Exactly solvable pieces for the spin-1 Heisenberg model on a bond-depleted body-centred cubic lattice, J = (1, 1/2, 2/3)

Spins 1 sit on an infinite body-centred cubic lattice with 1/6 of its bonds removed. Its 3D cell has six sites (A1, A2, B1 to B4), and B1(1,−1,0) is B1 shifted by (1,−1,0) cells. Each cell's 20 bonds form three symmetry classes:
class 1, J₁ = 1: A1–B1, A1–B1(1,−1,0), A1–B3, A1–B3(1,1,0), A2–B2, A2–B2(1,−1,0), A2–B4, A2–B4(−1,−1,0) (making sheets)
class 2, J₂ = 1/2: A1–B1(1,0,0), A1–B1(0,−1,0), A1–B3(1,0,0), A1–B3(0,1,0), A2–B2(1,0,0), A2–B2(0,−1,0), A2–B4(−1,0,0), A2–B4(0,−1,0) (making sheets)
class 3, J₃ = 2/3: B1–B2, B1–B2(1,1,0), B3–B4(−1,0,−1), B3–B4(0,−1,−1) (making chains)
H = Σ J Sᵢ·Sⱼ counts each bond once, with ħ = 1. Bound the ground-state energy per site, e.

Decimal bounds are rounded outwards (lower ones down, upper ones up). Gaps and percentages come from the printed numbers.

Let cₖ be the mean of ⟨S·S⟩ over class k. The classes have 4/3, 4/3 and 2/3 bonds per site, so e = (4/3)c₁ + (2/3)c₂ + (4/9)c₃. An operator inequality on a small piece, averaged over its symmetry copies, constrains c₁, c₂ and c₃ in any state. Minimizing e under such constraints gives a lower bound. A piece's sites are numbered as listed, and a sum of spins shares its letter with its quantum number.

Single bonds allow −2 ≤ c₁, c₂, c₃ ≤ 1, so e ≥ −44/9, with the optimum c = (−2, −2, −2).

Stars.
(a) On the four-arm star {A1, B1, B3, B1(1,−1,0), B3(1,1,0)}, K = S₂+S₃+S₄+S₅ and T = S₁+K give S₁·K = (1/2)T(T+1) − (1/2)K(K+1) − 1, with minimum −5 at (K, T) = (4, 3) (next −4 at (3, 2), then −3 at (2, 1)). Its four bonds of class 1 give 4c₁ ≥ −5, which the last optimum's −8 violates.
(b) On the six-arm star {B1, A1, B2, A1(−1,0,0), A1(0,1,0), A1(−1,1,0), B2(1,1,0)}, K = S₂+…+S₇ and T = S₁+K give S₁·K = (1/2)T(T+1) − (1/2)K(K+1) − 1, with minimum −7 at (K, T) = (6, 5) (next −6 at (5, 4), then −5 at (4, 3)). Its bonds 1–2, 1–6 (class 1), 1–4, 1–5 (class 2) and 1–3, 1–7 (class 3) give 2c₁ + 2c₂ + 2c₃ ≥ −7, which the last optimum's −12 violates.
(c) On the eight-arm star {A1, B1, B3, B1(1,0,0), B1(0,−1,0), B3(1,0,0), B3(0,1,0), B1(1,−1,0), B3(1,1,0)}, K = S₂+…+S₉ and T = S₁+K give S₁·K = (1/2)T(T+1) − (1/2)K(K+1) − 1, with minimum −9 at (K, T) = (8, 7) (next −8 at (7, 6), then −7 at (6, 5)). Its bonds 1–2, 1–3, 1–8, 1–9 (class 1) and 1–4, 1–5, 1–6, 1–7 (class 2) give 4c₁ + 4c₂ ≥ −9, which the last optimum's −16 violates.
By (a), (b) and (c), e = (1/6)(4c₁) + (2/9)(2c₁ + 2c₂ + 2c₃) + (1/18)(4c₁ + 4c₂) ≥ −5/6 − 14/9 − 1/2 = −26/9, now at c = (−5/4, −1, −5/4).

Complete multipartite pieces.
(d) On the complete bipartite graph of 2 + 4 sites {A1, A1(1,0,0), B1(1,0,0), B3(1,0,0), B1(1,−1,0), B3(1,1,0)}, K = S₁+S₂, L = S₃+S₄+S₅+S₆ and T = K+L give K·L = (1/2)T(T+1) − (1/2)L(L+1) − (1/2)K(K+1), with minimum −10 at (K, L, T) = (2, 4, 2) (next −8 at (2, 3, 1)). Its bonds 1–5, 1–6, 2–3, 2–4 (class 1) and 1–3, 1–4, 2–5, 2–6 (class 2) give 4c₁ + 4c₂ ≥ −10, which the last optimum's −9 satisfies.
They gain nothing, as c = (−5/4, −1, −5/4) still satisfies both inequalities kept for these pieces. The other is 2c₂ + 2c₃ ≥ −6, from equal weights on the square {A1, B2(1,0,0), B1(1,0,0), B1(0,−1,0)} (opposite corners first).

Trial states give upper bounds.
Put A2, B1 and B3 down and A1, B2 and B4 up in every cell. Then 8 of 8, 8 of 8 and 4 of 4 bonds are antiparallel, so c = (−1, −1, −1) and e ≤ −22/9 < −2.4444.
On each antiparallel bond, with i up and j down, now apply exp(−2iθ SˣᵢSʸⱼ), and write s = sin θ, u = cos θ. These gates commute, and a partner of spin S shortens a site's mean spin by u^(2S). Summing 2S over a site's partners gives m = 16 (A1, A2) and 12 (B1, B2, B3, B4). With g = uᵐ⁻¹, a gated bond's ⟨S·S⟩ is multiplied by gᵢgⱼ + s(gᵢ + gⱼ):
  c₁ = −u²⁶ − su¹¹ − su¹⁵
  c₂ = −u²⁶ − su¹¹ − su¹⁵
  c₃ = −u²² − 2su¹¹
At s = 0.08, c ≈ (−1.07338, −1.07338, −1.08626) and e ≤ −2.6295.

Each row keeps the pieces above it, except in the last column. Gaps run from the exact fractions above to the −2.6295 of the gated state, relative to its magnitude.
pieces added | inequalities kept for these pieces (the strongest for each left side) | e ≥ | gap | e ≥ from these and single bonds
single bonds | 6 | −4.8889 | 86% | −4.8889
stars | 18 | −2.8889 | 9.9% | −2.8889
complete multipartite pieces | 2 | −2.8889 | 9.9% | −3.8889
The last column also rests on:
  for complete multipartite pieces, e = (2/3)c₁ + (4/9)c₃ + (1/6)(4c₁ + 4c₂) ≥ −4/3 − 8/9 − 5/3 = −35/9
Of the inequalities kept in all rows together, 15 aren't printed above, as no bound in the table needs them.

So −2.8889 ≤ e ≤ −2.6295. The gated state leaves slack 0.7065 in (a), 0.5340 in (b) and 0.4130 in (c). Multiplied by 1/6, 2/9 and 1/18, that is 45%, 46% and 9% of the gap of 0.2594. With e ≤ −2.6295, single bonds and the lettered inequalities force −1.250 ≤ c₁ ≤ −0.860; −1.390 ≤ c₂ ≤ −0.110; c₃ ≤ −0.666.

Varying J₂ alone also uses:
  4c₂ ≥ −5, from equal weights on the four-arm star {A1, B1(1,0,0), B1(0,−1,0), B3(1,0,0), B3(0,1,0)}
  2c₁ + 2c₃ ≥ −5, from equal weights on the four-arm star {B1, A1, B2, A1(−1,1,0), B2(1,1,0)}
The bound is then a broken line:
J₂ | optimal c | e ≥
0 to 1 | (−5/4, −1, −5/4) | −20/9 − (4/3)J₂
1 to 2 | (−1, −5/4, −5/4) | −17/9 − (5/3)J₂